Pairing of 16 active spin-½ fermions in an evenly spaced ladder of 4-fold levels: quasi-spin bounds

The model keeps five levels at ε = 0, 1, 2, 3, 4 (in model units), with room for Ω = 2, 2, 2, 2, 2 time-reversed pairs. All 16 spin-½ fermions are paired (seniority 0). With p_j pairs in level j, and S₊ = Σ S_j₊ creating a pair in any state,
H = 2 p₂ + 4 p₃ + 6 p₄ + 8 p₅ − G S₊S₋, G = 0.2.
Bound the lowest energy E in this sector.

Bounds are rounded outwards (lower ones down, upper ones up), and the terms that go into them to the safe side. Gaps come from the printed numbers, unless stated otherwise.

The levels are quasi-spins 1, 1, 1, 1, 1, with S_j₊S_j₋ = p_j(Ω_j − p_j + 1). The Fermi sea p = (2, 2, 2, 2, 0) gives E ≤ 24 − 0.2·(2·1 + 2·1 + 2·1 + 2·1) = 22.4. The total quasi-spin is ≤ 5, so its Casimir gives S₊S₋ ≤ 8·3 = 24 and E ≥ 24 − 0.2·24 = 19.2. The state φ that attains 24 fills each level to 4/5, and has energy (4/5)·40 − 4.8 ≤ 27.2000.

Pair vibrations (RPA). Close the lowest four levels, with eight pairs and energy 24. Let b = S_j₋/√Ω_j above and S_j₊/√Ω_j below. Then b†b is at most the number of excitations and [b, b†] ≤ 1, so Bogoliubov's sum of squares for true bosons, if stable, still bounds H from below. Give the bosons the coupling 0.18, and bound the other 0.02 of G by the Casimir. The modes solve
2/z + 2/(z − 2) + 2/(z − 4) + 2/(z − 6) + 2/(8 − z) = 1/0.18.
At z = 6.81783 the left side is at most 0.293349 + 0.415125 + 0.709767 + 2.445497 + 1.691805 < 1/0.18, so this chemical potential is stable, and the roots below that are ≤ 0.27248, 2.32866, 4.40281 and 6.81783. Their shifts from the closed levels give the zero-point energy, so E ≥ 24 − (0.27248 − 0) − (2.32866 − 2) − (4.40281 − 4) − (6.81783 − 6) − 0.02·24 ≥ 21.6982.

Two-level pieces. Write H as a sum of four pieces, each with one step of the spectrum and a share of G, so that E is at least the sum of their minima. With q pairs above level k, a piece is tridiagonal in q, for two quasi-spins that Perron–Frobenius makes maximal.
k | piece | quasi-spins | q | lowest ≥
1 | 2 q − 0.002 S₊S₋ | 1, 4 | 6 to 8 | 11.95994
2 | 2 q − 0.002 S₊S₋ | 2, 3 | 4 to 6 | 7.96792
3 | 2 q − 0.058 S₊S₋ | 3, 2 | 2 to 4 | 3.23672
4 | 2 q − 0.138 S₊S₋ | 4, 1 | 0 to 2 | −1.40885
Piece 1 has diagonal (11.96, 13.968, 15.984) and off-diagonal −0.002·(√28, 4). Shifted by −11.95994, its pivots are 6.00×10⁻⁵, 0.141, 4.0 > 0.
Piece 2 has diagonal (7.968, 9.968, 11.976) and off-diagonal −0.002·(√40, 6). Shifted by −7.96792, its pivots are 8.00×10⁻⁵, 8.00×10⁻⁵, 2.2 > 0.
Piece 3 has diagonal (3.304, 5.072, 7.072) and off-diagonal −0.058·(6, √40). Shifted by −3.23672, its pivots are 0.0673, 0.0353, 0.021 > 0.
Summing all four, E ≥ 21.7557.

Barta. No off-diagonal element of H is positive, so E is at least the least local energy Hψ/ψ of any ψ > 0. With the amplitude Π x_j^p_j on each placement of the 8 pairs, Hψ/ψ = Σ 2ε_j p_j − G[8 + (Σ p_j/x_j)(Σ (Ω_j − p_j) x_j)]. For x = 1, 0.7678, 0.5356, 0.3033, 0.0711, the five lowest of the 15 fillings p and the highest are
(2, 2, 0, 2, 2): 32 − 0.2·(8 + 39.32838·1.0712) ≥ 21.9742
(2, 0, 2, 2, 2): 36 − 0.2·(8 + 40.45766·1.5356) ≥ 21.9746
(0, 2, 2, 2, 2): 40 − 0.2·(8 + 41.06251·2) ≥ 21.9749
(2, 2, 2, 2, 0): 24 − 0.2·(8 + 14.93311·0.1422) ≥ 21.9753
(2, 2, 2, 0, 2): 28 − 0.2·(8 + 36.46838·0.6066) ≥ 21.9756
(1, 2, 2, 2, 1): 32 − 0.2·(8 + 27.99781·1.0711) ≥ 24.4023
So E ≥ 21.9742.

Cauchy–Schwarz. Here the hole ordering S₊S₋ = S₋S₊ + 6 does better. With weights w = 0.05, 0.067, 0.1, 0.2, 0.583 of sum 1, S₋S₊ ≤ Σ S_j₋S_j₊/w_j, so H ≥ Σ f_j(p_j) − 1.2 with convex f_j:
f₁ = −(0.2/0.05)(p + 1)(2 − p), increments 0, 8.0000
f₂ = 2 p − (0.2/0.067)(p + 1)(2 − p), increments 2.0000, 7.9701
f₃ = 4 p − (0.2/0.1)(p + 1)(2 − p), increments 4.0000, 8.0000
f₄ = 6 p − (0.2/0.2)(p + 1)(2 − p), increments 6.0000, 8.0000
f₅ = 8 p − (0.2/0.583)(p + 1)(2 − p), increments 8.0000, 8.6861
The 8 smallest increments end at 8.0000 (next: 8.0000) and give p = (2, 2, 2, 2, 0), so E ≥ 0 + 4 + 8 + 12 − 0.68611 − 1.2 ≥ 22.1138.

The projected BCS state (S₁₊ + 0.75 S₂₊ + 0.51 S₃₊ + 0.26 S₄₊ + 0.042 S₅₊)⁸|0⟩/8! has a squared norm of about 0.000113, the t⁸ coefficient of (1 + t)² (1 + 0.5625 t)² (1 + 0.2601 t)² (1 + 0.0676 t)² (1 + 0.001764 t)². It has ⟨p⟩ ≈ 1.99, 1.99, 1.98, 1.91, 0.135 and, from unrounded values, Σ 2ε_j⟨p_j⟩ ≤ 24.40121 and ⟨S₊S₋⟩ ≥ 11.343284, so E ≤ 24.40121 − 0.2·11.343284 ≤ 22.13256. Barta's least and greatest local energies Hψ/ψ for a converged ψ > 0 (15 components, 10 ms) give 22.12935 ≤ E ≤ 22.12936, with ⟨p⟩ ≈ 1.99, 1.99, 1.97, 1.91, 0.137. That upper bound is a gain of 0.27064 on the sea, of which this projected state misses 1.2%.

The column G = 0.2 gives the gap from each lower bound above to 22.12936, as a share of that gain. The other two use their own gains, and retuned, unrounded bounds.
method | G = 0.05 | G = 0.2 | G = 0.8 | time
Casimir | 6787% | 1082% | 96% | <1 ms
bosons | 4.6% | 159% | 28% | 0.1 s
two-level pieces | 115% | 138% | 12% | 70 ms
Barta | 92% | 57% | 3.1% | 30 ms
Cauchy–Schwarz | 0.10% | 5.7% | 28% | 30 ms